Ground state of 7 logarithmic charges on the real line beside 1 fixed charge

7 classical unit charges move on the real line, with the pair energy −ln|x − x′|. Each also has the energy U(x) = x²/2 − x − ln|x|, from a displaced harmonic trap and a charge 1 fixed at 0. Find the lowest energy E₀, and how many charges lie on each side of 0.

Bounds, including the cost of any other n, are rounded outwards (lower ones down, upper ones up). Gaps come from the printed bounds.

With the order fixed, and the number n of charges left of 0, every term is convex, so the energy lies above its tangent plane and a stationary point is that sector's minimum. Following Stieltjes, let y = Π(x − x_i). The force on x_i from the other mobile charges is y″/(2y′), and must equal U′ = x − 1 − 1/x. So xy″ + (−2x² + 2x + 2)y′ vanishes at all 7 zeros of y, and is a multiple of y. The leading power fixes the factor as −14x + λ, with λ still free.

Moving −14xy to the left leaves a tridiagonal eigenvalue problem for λ:
1 ↦ 14x
x ↦ 12x² + 2x + 2
x² ↦ 10x³ + 4x² + 6x
x³ ↦ 8x⁴ + 6x³ + 12x²
x⁴ ↦ 6x⁵ + 8x⁴ + 20x³
x⁵ ↦ 4x⁶ + 10x⁵ + 30x⁴
x⁶ ↦ 2x⁷ + 12x⁶ + 42x⁵
x⁷ ↦ 14x⁷ + 56x⁶
The leading minors of λ minus this matrix, by the three-term recursion, are
λ
λ² − 2λ − 28
λ³ − 6λ² − 92λ + 112
λ⁴ − 12λ³ − 176λ² + 904λ + 2688
λ⁵ − 20λ⁴ − 240λ³ + 3272λ² + 10176λ − 39424
λ⁶ − 30λ⁵ − 220λ⁴ + 7832λ³ + 9136λ² − 303904λ − 89600
λ⁷ − 42λ⁶ − 28λ⁵ + 13832λ⁴ − 44528λ³ − 963232λ² + 1847680λ + 7698432
λ⁸ − 56λ⁷ + 448λ⁶ + 17584λ⁵ − 213536λ⁴ − 1217024λ³ + 14309696λ² + 15868160λ − 97742848

The last has 8 real roots. Each gives a y with a different n, as isolating its zeros in interval arithmetic shows, so every sector is covered. Σx and E use the unrounded zeros.
λ | Σx | zeros | n | E, at least
−14.964 | 14.482 | 0.256, 0.729, 1.303, 1.936, 2.62, 3.375, 4.265 | 0 | −4.3875
−8.642 | 11.321 | −1.522, 0.41, 1.021, 1.694, 2.412, 3.195, 4.11 | 1 | −8.3793
−3.065 | 8.532 | −1.876, −0.906, 0.697, 1.437, 2.201, 3.018, 3.961 | 2 | −9.895210
2.394 | 5.803 | −2.132, −1.241, −0.513, 1.111, 1.957, 2.821, 3.799 | 3 | −9.2604
8.579 | 2.71 | −2.368, −1.523, −0.842, −0.301, 1.596, 2.557, 3.592 | 4 | −6.4030
15.689 | −0.845 | −2.596, −1.784, −1.132, −0.596, −0.196, 2.154, 3.305 | 5 | −1.0218
23.645 | −4.823 | −2.815, −2.029, −1.397, −0.868, −0.441, −0.139, 2.867 | 6 | 7.2281
32.364 | −9.182 | −3.026, −2.26, −1.643, −1.122, −0.685, −0.341, −0.105 | 7 | 18.7477
Each sector attains its E, so −9.895210 ≤ E₀ ≤ −9.895209, with n = 2. Any other n costs at least 0.63 more. For n = 2, y ≈ x⁷ − 8.532x⁶ + 18.13x⁵ + 20.24x⁴ − 96.00x³ + 46.54x² + 68.60x − 44.76.

Cluster bounds, for comparison. Averaging over all subsets of m charges, E is 42/(m(m − 1)) times the mean energy of a subset in the weaker field tU, with t = (m − 1)/6. The same equation gives a subset's minimum. The last column is the gap per pair, relative to the unit coupling.
m | t | best positions | minimum | factor | lower bound | gap
2 | 1/6 | −1.262, 2.823 | −1.08241 | 21 | −22.731 | 61%
3 | 1/3 | −1.415, 1.352, 3.391 | −2.47787 | 7 | −17.346 | 35%
4 | 1/2 | −1.475, 0.844, 2.179, 3.688 | −3.98423 | 7/2 | −13.945 | 19%
5 | 2/3 | −1.901, −0.721, 1.203, 2.373, 3.661 | −5.68388 | 21/10 | −11.937 | 9.7%
6 | 5/6 | −1.887, −0.827, 0.889, 1.801, 2.753, 3.835 | −7.79690 | 7/5 | −10.916 | 4.9%